Order of two Bloch levels at Γ in a tetragonal lattice with space group P4bm

A particle in the infinite continuum has H = −∇² + V, with

V = −0.3 C₁ + 0.4 C₂ + 0.3 C₃
C₁ = sin z
C₂ = cos x cos y cos z
C₃ = sin 2x sin y cos z − sin x sin 2y cos z

The coordinates are the phases bᵢ·r of the cell's reciprocal basis, so ∇² = ∂x² + ∂y² + 1.5∂z², with energies in units of ħ²b₁²/2m. Reciprocal vectors G = (h, j, l) have integer entries, and |G|² = h² + j² + 1.5l².

At Bloch vector k = (0, 0, 0), sector A is odd under (x, y, z) → (y + π, x + π, z) and (−x + π, y + π, z). Sector B is even under (−x + π, y + π, z), and odd under (x + π, −y + π, z). Bound their lowest levels, E_A and E_B, and Δ = E_B − E_A.

Bounds are rounded outwards (lower ones down, upper ones up). Percentages, and bounds on Δ for this V, come from the printed numbers.

Term by term V ≥ −(0.3×1 + 0.4×1 + 0.3×2) = −1.3, and subdividing the cell proves V ≥ v = −0.693.

Sector A has symmetrized waves of kinetic energy 1, 2.5, 2.5, …, of which nine are needed.

function | kinetic energy t | mean square
f₁ = cos x + cos y | 1 | 1
f₂ = cos x cos z + cos y cos z | 2.5 | 1/2
f₃ = cos x sin z + cos y sin z | 2.5 | 1/2
f₄ = cos 2x cos y cos z + cos x cos 2y cos z | 6.5 | 1/4
f₅ = cos x cos 2z + cos y cos 2z | 7 | 1/2
f₆ = cos x sin 2z + cos y sin 2z | 7 | 1/2
f₇ = cos 2x cos y sin 2z + cos x cos 2y sin 2z | 11 | 1/4
f₈ = sin 3x sin y cos z − sin x sin 3y cos z | 11.5 | 1/4
f₉ = sin 3x sin y sin 2z − sin x sin 3y sin 2z | 16 | 1/4

C₁f₁ = f₃
C₂f₁ = (1/2) f₂ + (1/2) f₄
C₃f₁ = (1/2) f₈
Vf₁ = 0.2 f₂ − 0.3 f₃ + 0.2 f₄ + 0.15 f₈
C₁f₃ = (1/2) f₁ − (1/2) f₅
C₂f₃ = (1/4) f₆ + (1/4) f₇
C₃f₃ = (1/4) f₉
Vf₃ = −0.15 f₁ + 0.15 f₅ + 0.1 f₆ + 0.1 f₇ + 0.075 f₉

So f₁ has energy θ = 1, and squared couplings (after normalization) w₂ = 0.2²/2 = 0.02, w₃ = 0.3²/2 = 0.045, w₄ = 0.2²/4 = 0.01 and w₈ = 0.15²/4 = 0.005625. Orthogonal to f₁ and f₃, H ≥ t + v ≥ 2.5 − 0.693 = 1.807. So E = 0.945 is a lower bound if the Schur complement of H − E on f₁ and f₃ is nonnegative. Each other function lowers that by at most the product of its couplings over t + v − E, which leaves [[a, b], [b, c]], with
a = 0.055 − 0.02/0.862 − 0.01/4.862 − 0.005625/9.862 ≥ 0.02917
c = 0.7775 − 0.01625/5.362 − 0.0025/9.362 − (9/6400)/14.362 ≥ 0.7741
b = −0.15
As a > 0 and ac ≥ b², E_A ≥ 0.945. From above, f₁ + u f₃ has energy (1 − 0.3 u + 1.25 u²)/(1 + 0.5 u²), and u = 0.2 gives E_A ≤ 0.9706.

Sector B starts at t = 1, 2, 2.5, …, of which 13 are needed.

function | t | mean square
g₁ = sin x | 1 | 1/2
g₂ = sin x sin z | 2.5 | 1/4
g₃ = cos x sin y cos z | 3.5 | 1/8
g₄ = sin 2y cos z | 5.5 | 1/4
g₅ = sin 2x cos y cos z | 6.5 | 1/8
g₆ = sin x cos 2z | 7 | 1/4
g₇ = cos x sin y sin 2z | 8 | 1/8
g₈ = cos 2x sin 2y cos z | 9.5 | 1/8
g₉ = sin 2y sin 2z | 10 | 1/4
g₁₀ = sin 2x cos y sin 2z | 11 | 1/8
g₁₁ = cos 3x sin y cos z | 11.5 | 1/8
g₁₂ = cos 2x sin 2y sin 2z | 14 | 1/8
g₁₃ = cos 3x sin y sin 2z | 16 | 1/8

C₁g₁ = g₂
C₂g₁ = (1/2) g₅
C₃g₁ = (1/2) g₃ − (1/2) g₄ + (1/2) g₈ − (1/2) g₁₁
Vg₁ = −0.3 g₂ + 0.15 g₃ − 0.15 g₄ + 0.2 g₅ + 0.15 g₈ − 0.15 g₁₁
C₁g₂ = (1/2) g₁ − (1/2) g₆
C₂g₂ = (1/4) g₁₀
C₃g₂ = (1/4) g₇ − (1/4) g₉ + (1/4) g₁₂ − (1/4) g₁₃
Vg₂ = −0.15 g₁ + 0.15 g₆ + 0.075 g₇ − 0.075 g₉ + 0.1 g₁₀ + 0.075 g₁₂ − 0.075 g₁₃

Here θ = 1, and w₂ = 0.3²/2 = 0.045, w₃ = 0.15²/4 = 0.005625, w₄ = 0.15²/2 = 0.01125, w₅ = 0.2²/4 = 0.01, w₈ = 0.15²/4 = 0.005625 and w₁₁ = 0.15²/4 = 0.005625. Keeping g₁ and g₂, with E = 0.9613 below 2 − 0.693:
a = 0.0387 − 0.005625/1.8457 − 0.01125/3.8457 − 0.01/4.8457 − 0.005625/7.8457 − 0.005625/9.8457 ≥ 0.02937
c = 0.76935 − 0.01125/5.3457 − (9/6400)/6.3457 − 0.0028125/8.3457 − 0.0025/9.3457 − (9/6400)/12.3457 − (9/6400)/14.3457 ≥ 0.7662
b = −0.15
As a > 0 and ac ≥ b², E_B ≥ 0.9613. From above, g₁ + u g₂ has energy (1 − 0.3 u + 1.25 u²)/(1 + 0.5 u²), and u = 0.2 gives E_B ≤ 0.9706.

So far −0.0093 ≤ Δ ≤ 0.0256, which leaves the order open. Now let P project on a sector's n functions of least kinetic energy, listed above or not. Ritz's upper bound ignores the rest. Schur's lower bound keeps the couplings to them, but lowers V to −0.693 among them. Aronszajn's lowers W = V + 0.693 ≥ 0 to WP(PWP)⁻¹PW, and also bounds the second level, which Temple's inequality needs.

sector | n | Ritz (upper) | Schur | Aronszajn | Temple | (upper − best lower)/splitting | time
A | 1 | 1.000 | 0.923 | 0.930 | 0.900 | 932% | 4 ms
A | 3 | 0.9579 | 0.9550 | 0.9550 | 0.9471 | 39% | 4 ms
A | 8 | 0.95593 | 0.95534 | 0.95535 | 0.95219 | 7.7% | 4 ms
A | 21 | 0.9553929 | 0.9553868 | 0.9553868 | 0.9553357 | 0.081% | 5 ms
A | 48 | 0.95538712 | 0.95538710 | 0.95538710 | 0.95538683 | 0.00027% | 9 ms
B | 1 | 1.000 | 0.938 | 0.943 | 0.729 | 759% | 5 ms
B | 4 | 0.9706 | 0.9612 | 0.9614 | 0.9310 | 122% | 5 ms
B | 9 | 0.9684 | 0.9620 | 0.9621 | 0.9351 | 84% | 5 ms
B | 20 | 0.9642 | 0.9628 | 0.9628 | 0.9525 | 19% | 6 ms
B | 47 | 0.9629043 | 0.9628972 | 0.9628973 | 0.9627990 | 0.093% | 13 ms
B | 104 | 0.96289768 | 0.96289760 | 0.96289760 | 0.96289572 | 0.0011% | 32 ms

Hence 0.00751048 ≤ Δ ≤ 0.00751058, and A is lower. Among all the levels at this k (uncertified), E_A is band 3 and E_B is shared by bands 4 and 5.

First-order perturbation theory gives Δ = 0, missing the splitting. Second order gives 1 − 0.065/1.5 − 0.01/5.5 − 0.005625/10.5 ≈ 0.954313 for A, which is provably too low, by about 14% of |Δ|. For B it gives 1 − 0.045/1.5 − 0.005625/2.5 − 0.01125/4.5 − 0.01/5.5 − 0.005625/8.5 − 0.005625/10.5 ≈ 0.962234, which is provably too low, by about 8.8% of |Δ|.

With λV in place of V, the two unrounded second-order sums predict Δ ≈ 0.007922 λ².

λ | predicted | certified Δ
−1 | 0.00792 | [0.00751, 0.00752]
0.25 | 0.000495 | [0.000493, 0.000494]
0.5 | 0.00198 | [0.00195, 0.00196]
1 | 0.00792 | [0.00751, 0.00752]
2 | 0.0317 | [0.0261, 0.0262]
4 | 0.127 | [0.0716, 0.0717]